H in a slab of width 6 and in a magnetic field of 0.15, m = −1: a lower bound from the local energy, built term by term

An electron moves at distance r from a nucleus of charge 1 fixed at the origin. A magnetic field of strength 0.15 is parallel to z. In the symmetric gauge, and with spin left out, it adds 0.15²/8 times the squared distance from the axis, and 0.15/2 times the angular momentum about it. A hard wall confines it to −3 ≤ z ≤ 3. E is the lowest level with angular momentum −1 about the z axis. In atomic units
  H = −∇²/2 + V, with V = −1/r + 9(r² − z²)/3200 − 3/40.
A large variational calculation gives E ≈ −0.079380 (computed). The task is to prove a lower bound without a basis set.

The configurations are |z| ≤ r with −3 ≤ z ≤ 3. The lowest state is unique and has no nodes beyond those that its symmetry forces, so it is χ times a function of r and z that is even in z, where χ = x − iy. As ∇²χ = 0, ∇²(χf) = χΔf, where Δf = ∇²f + 2∇χ·∇f/χ. Then
  |∇r|² = 1, |∇z|² = 1, ∇r·∇z = z/r, Δr = 4/r, Δz = 0.

The local energy of φ = χ exp(−S) is
  W = Hφ/φ = V + ΔS/2 − |∇S|²/2.
For any state ψ of this form, integration by parts gives ⟨ψ|H − W|ψ⟩ = ∫|∇ψ − ψ∇φ/φ|²/2 ≥ 0, so E ≥ inf W (Barta's inequality). Here S must be finite inside the region. It may have cusps, but no kink across a surface, which would add a delta function to W. W is concave in the coefficients of S, so optimizing them is a convex problem with one constraint for each configuration, and only a few constraints are active. Adding a multiple of f to S changes W at the rate Δf/2 − ∇S·∇f. It can raise the best bound by at most its coefficient times the sum of these rates, weighted by the active constraints' Lagrange multipliers. Limits are for ε → 0⁺. Where W diverges, the constraint is that its leading coefficient is not negative, and the rates are those of that coefficient. The rates use the printed coefficients. Multipliers and optimized values are only computed. The multipliers add up to 1, apart from those where W diverges, and negligible ones are left out. “Proved” means that W ≥ the bound, with its denominators cleared, was verified rigorously for all configurations by Bernstein subdivision. Proved bounds are rounded down, and the gaps and their percentages come from the bounds and E as printed.

Start with S = αr + β ln(9 − z²), for which
  W = (2α − 1)/r + 9(r² − z²)/3200 − α²/2 − 3/40 − β/(9 − z²) + 2αβz²/(r(9 − z²)) − 2(β² + β)z²/(9 − z²)².
With β = −0.2 and α = 0.64, E ≥ −0.154 is proved, which leaves a gap of 0.075 to the computed E.
At the optimum, the active constraints are:
  (1) r = 2.93, z = 1.8 (at 52° to +z): multiplier 0.74
  (2) r = 2.1, z = 2.1 (along +z): multiplier 0.26
Constraint (2) lies on r = z, where
  W = (2α − 1)/z − 3/40 − β/(9 − z²) − 2βz²/(9 − z²)² − (α − 2βz/(9 − z²))²/2.

Each new term comes from a scan of simple ones, with constants sized from the variational wave function. Every candidate in turn is added, with all the coefficients roughly optimized, and one is picked by how much of the gap it closes, with a penalty for a long Δf. The other candidates shown are sampled afterwards, favouring those that gain, but leaving out any that beat it or nearly tie. Pairs of the candidates shown are tried too, though some may be skipped. A pair is kept only if it looks clearly better than those tried that include the term picked and have no tiny coefficient. The search also tries dropping a term that it added earlier, or changing any constant in it. These tries are reported only when they are adopted.

Round 1. About 45 candidates are tried for a term γf, including these:
  f = r²/(10 + r), Δf = 10/(10 + r) − 8r/(10 + r)² + 2r²/(10 + r)³.
  f = r², Δf = 10.
  f = 1/(10 + r + z) + 1/(10 + r − z), Δf = −4/(r(10 + r + z)²) + 4/(10 + r + z)³ + 4z/(r(10 + r + z)³) − 4/(r(10 + r − z)²) + 4/(10 + r − z)³ − 4z/(r(10 + r − z)³).
  f = ln(30 + r² − z²), Δf = 8/(30 + r² − z²) − 4r²/(30 + r² − z²)² + 4z²/(30 + r² − z²)².
  f = r(r² − z²)/(1 + r), Δf = 2(8r² − 4z² + 11r³ − 3rz² + 4r⁴)/(r(1 + r)³).
  f = z²/(5 + r²), Δf = 2/(5 + r²) − 18z²/(5 + r²)² + 8r²z²/(5 + r²)³.
  f = 1/(3 + r + z) + 1/(3 + r − z), Δf = −4/(r(3 + r + z)²) + 4/(3 + r + z)³ + 4z/(r(3 + r + z)³) − 4/(r(3 + r − z)²) + 4/(3 + r − z)³ − 4z/(r(3 + r − z)³).
With all the coefficients optimized again:
  f | rates at (1), (2) | weighted sum | best γ | bound
  r²/(10 + r) | 0.033, 0.097 | 0.050 | 0.36 | −0.139
  r² | 0.80, 1.5 | 0.98 | 0.020 | −0.138
  1/(10 + r + z) + 1/(10 + r − z) | 0.00021, −0.0047 | −0.0011 | −18 | −0.145
  ln(30 + r² − z²) | 0.039, 0.13 | 0.063 | 0.96 | −0.117
  r(r² − z²)/(1 + r) | 1.4, 2.7 | 1.7 | 0.018 | −0.136
  z²/(5 + r²) | −0.10, −0.44 | −0.19 | −0.41 | −0.115
  1/(3 + r + z) + 1/(3 + r − z) | −0.0012, −0.082 | −0.022 | −2.5 | −0.141
Keep z²/(5 + r²), so that S = αr + β ln(9 − z²) + γz²/(5 + r²).
With γ = −0.4, β = −0.7 and α = 0.598, E ≥ −0.116 is proved, which leaves a gap of 0.037.
At the optimum, the active constraints are:
  (1) r = 2.83, z = 0 (at 90° to +z): multiplier 0.88
  (2) r = 2.37, z = 2.37 (along +z): multiplier 0.12
Constraint (1) lies on z = 0, where
  W = (2α − 1)/r − α²/2 − β/9 − 3/40 + 9r²/3200 + γ/(5 + r²).

Round 2. About 40 candidates are tried for a term δf, including these:
  f = z²/(1 + r), Δf = 2/(1 + r) − 8z²/(r(1 + r)²) + 2z²/(1 + r)³.
  f = r² − z², Δf = 8.
  f = z²/r, Δf = 2/r − 6z²/r³.
  f = z²/(1 + r)², Δf = 2/(1 + r)² − 16z²/(r(1 + r)³) + 6z²/(1 + r)⁴.
  f = (r² − z²)/(5 + r²), Δf = 8/(5 + r²) − 18r²/(5 + r²)² + 18z²/(5 + r²)² + 8r⁴/(5 + r²)³ − 8r²z²/(5 + r²)³.
  f = z²/(30 + r²), Δf = 2/(30 + r²) − 18z²/(30 + r²)² + 8r²z²/(30 + r²)³.
One more from the sample is left out, because its weighted sum of rates is unreliable.
With all the coefficients optimized again:
  f | rates at (1), (2) | weighted sum | best δ | bound
  z²/(1 + r) | 0.261, −1.75 | 0.020 | 0.052 | −0.114
  r² − z² | 0.62, 4 | 1.0 | 0.021 | −0.096
  z²/r | 0.35, −2.3 | 0.032 | 0.072 | −0.113
  z²/(1 + r)² | 0.068, −0.46 | 0.0046 | 0.35 | −0.113
  (r² − z²)/(5 + r²) | −0.10, 0.38 | −0.042 | −0.28 | −0.103
  z²/(30 + r²) | 0.0263, −0.177 | 0.0019 | 0.29 | −0.114
Keep r² − z², so that S = αr + β ln(9 − z²) + γz²/(5 + r²) + δ(r² − z²).
With δ = 0.021, γ = −0.3, β = −0.786 and α = 0.501, E ≥ −0.0966 is proved, which leaves a gap of 0.017.
At the optimum, the active constraints are:
  (1) r = 4.14, z = 0 (at 90° to +z): multiplier 0.65
  (2) r = 1.44, z = 0 (at 90° to +z): multiplier 0.24
  (3) r = 2.37, z = 2.37 (along +z): multiplier 0.11

Round 3. About 35 candidates are tried for a term ηf, including these:
  f = z⁴/(1 + r), Δf = 12z²/(1 + r) − 12z⁴/(r(1 + r)²) + 2z⁴/(1 + r)³.
  f = (r² − z²)/(3 + r)², Δf = 8/(3 + r)² − 16r/(3 + r)³ + 16z²/(r(3 + r)³) + 6r²/(3 + r)⁴ − 6z²/(3 + r)⁴.
  f = (r² − z²)/(30 + r²), Δf = 8/(30 + r²) − 18r²/(30 + r²)² + 18z²/(30 + r²)² + 8r⁴/(30 + r²)³ − 8r²z²/(30 + r²)³.
  f = z⁴/(1 + r)², Δf = 12z²/(1 + r)² − 24z⁴/(r(1 + r)³) + 6z⁴/(1 + r)⁴.
With all the coefficients optimized again:
  f | rates at (1), (2), (3) | weighted sum | best η | bound
  z⁴/(1 + r) | 0, 0, −16 | −1.8 | −0.0048 | −0.0904
  (r² − z²)/(3 + r)² | −0.039, 0.032, 0.14 | −0.0023 | −0.78 | −0.0953
  (r² − z²)/(30 + r²) | −0.049, 0.060, 0.11 | −0.0054 | no gain (meaning under about 1% of what is left to gain)
  z⁴/(1 + r)² | 0, 0, −5.2 | −0.57 | −0.019 | −0.0889
Keep z⁴/(1 + r)², so that S = αr + β ln(9 − z²) + γz²/(5 + r²) + δ(r² − z²) + ηz⁴/(1 + r)².
With η = −0.02, δ = 0.022, γ = −0.34, β = −0.9 and α = 0.5, E ≥ −0.0891 is proved, which leaves a gap of 0.0097.
At the optimum, the active constraints are:
  (1) r = 3.94, z = 1.37 (at 70° to +z): multiplier 0.8
  (2) r = 1, z = 0 (at 90° to +z): multiplier 0.17
  (3) r = 2.53, z = 2.53 (along +z): multiplier 0.03

Round 4. Try other constants in the term z²/(5 + r²), written as z²/(k + r²):
  k = 1: −0.0985
  k = 2: −0.0945
  k = 10: −0.0860
  k = 30: −0.0869
Keep k = 10, so that S = αr + β ln(9 − z²) + γz²/(10 + r²) + δ(r² − z²) + ηz⁴/(1 + r)².
With η = −0.03, δ = 0.0206, γ = −0.6, β = −0.968 and α = 0.5, E ≥ −0.0863 is proved, which leaves a gap of 0.0069.
At the optimum, the active constraints are:
  (1) r = 3.42, z = 0.98 (at 73° to +z): multiplier 0.98
  (2) r = 2.67, z = 2.67 (along +z): multiplier 0.02
  (3) r = ε, z = 0 (at the origin, at 90° to +z): εW → 2α − 1, multiplier 0.072

Round 5. About 35 candidates are tried for a term ζf, including these:
  f = r(r² − z²)/(10 + r), Δf = 16r/(10 + r) − 8z²/(r(10 + r)) − 10r²/(10 + r)² + 10z²/(10 + r)² + 2r³/(10 + r)³ − 2rz²/(10 + r)³.
  f = ln(30 + r²), Δf = 10/(30 + r²) − 4r²/(30 + r²)².
  f = ln(10 + r² − z²), Δf = 8/(10 + r² − z²) − 4r²/(10 + r² − z²)² + 4z²/(10 + r² − z²)².
  f = ln(30 + r² − z²).
  f = (r² − z²)/(30 + r²).
Two more from the sample are left out, because their weighted sums of rates are unreliable.
With all the coefficients optimized again:
  f | rates at (1), (2), (3) | weighted sum | best ζ | bound
  r(r² − z²)/(10 + r) | 0.22, 0.84, 0 | 0.23 | 0.015 | −0.0842
  ln(30 + r²) | −0.0065, −0.31, 0 | −0.013 | −0.18 | −0.0840
  ln(10 + r² − z²) | −0.054, 0.4, 0 | −0.045 | −0.075 | −0.0845
  ln(30 + r² − z²) | −0.015, 0.13, 0 | −0.012 | −0.19 | −0.0841
  (r² − z²)/(30 + r²) | −0.021, 0.11, 0 | −0.018 | −0.19 | −0.0843
Keep ln(30 + r²), so that S = αr + β ln(9 − z²) + γz²/(10 + r²) + δ(r² − z²) + ηz⁴/(1 + r)² + ζ ln(30 + r²).
With ζ = −0.18, η = −0.03, δ = 0.0253, γ = −0.49, β = −0.968 and α = 0.501, E ≥ −0.0842 is proved, which leaves a gap of 0.0048.
The search went further, but those steps are left out, as each gained little or was not proved.

In all, S = 0.501r − 0.968 ln(9 − z²) − 0.49z²/(10 + r²) + 0.0253(r² − z²) − 0.03z⁴/(1 + r)² − 0.18 ln(30 + r²)
gives E ≥ −0.0842. The gap is 6.5% of the first one. Optimized, all the terms give −0.0840, and leaving out one that was added earlier would give:
  without z²/(10 + r²): −0.111
  without r² − z²: −0.0952
  without z⁴/(1 + r)²: −0.0957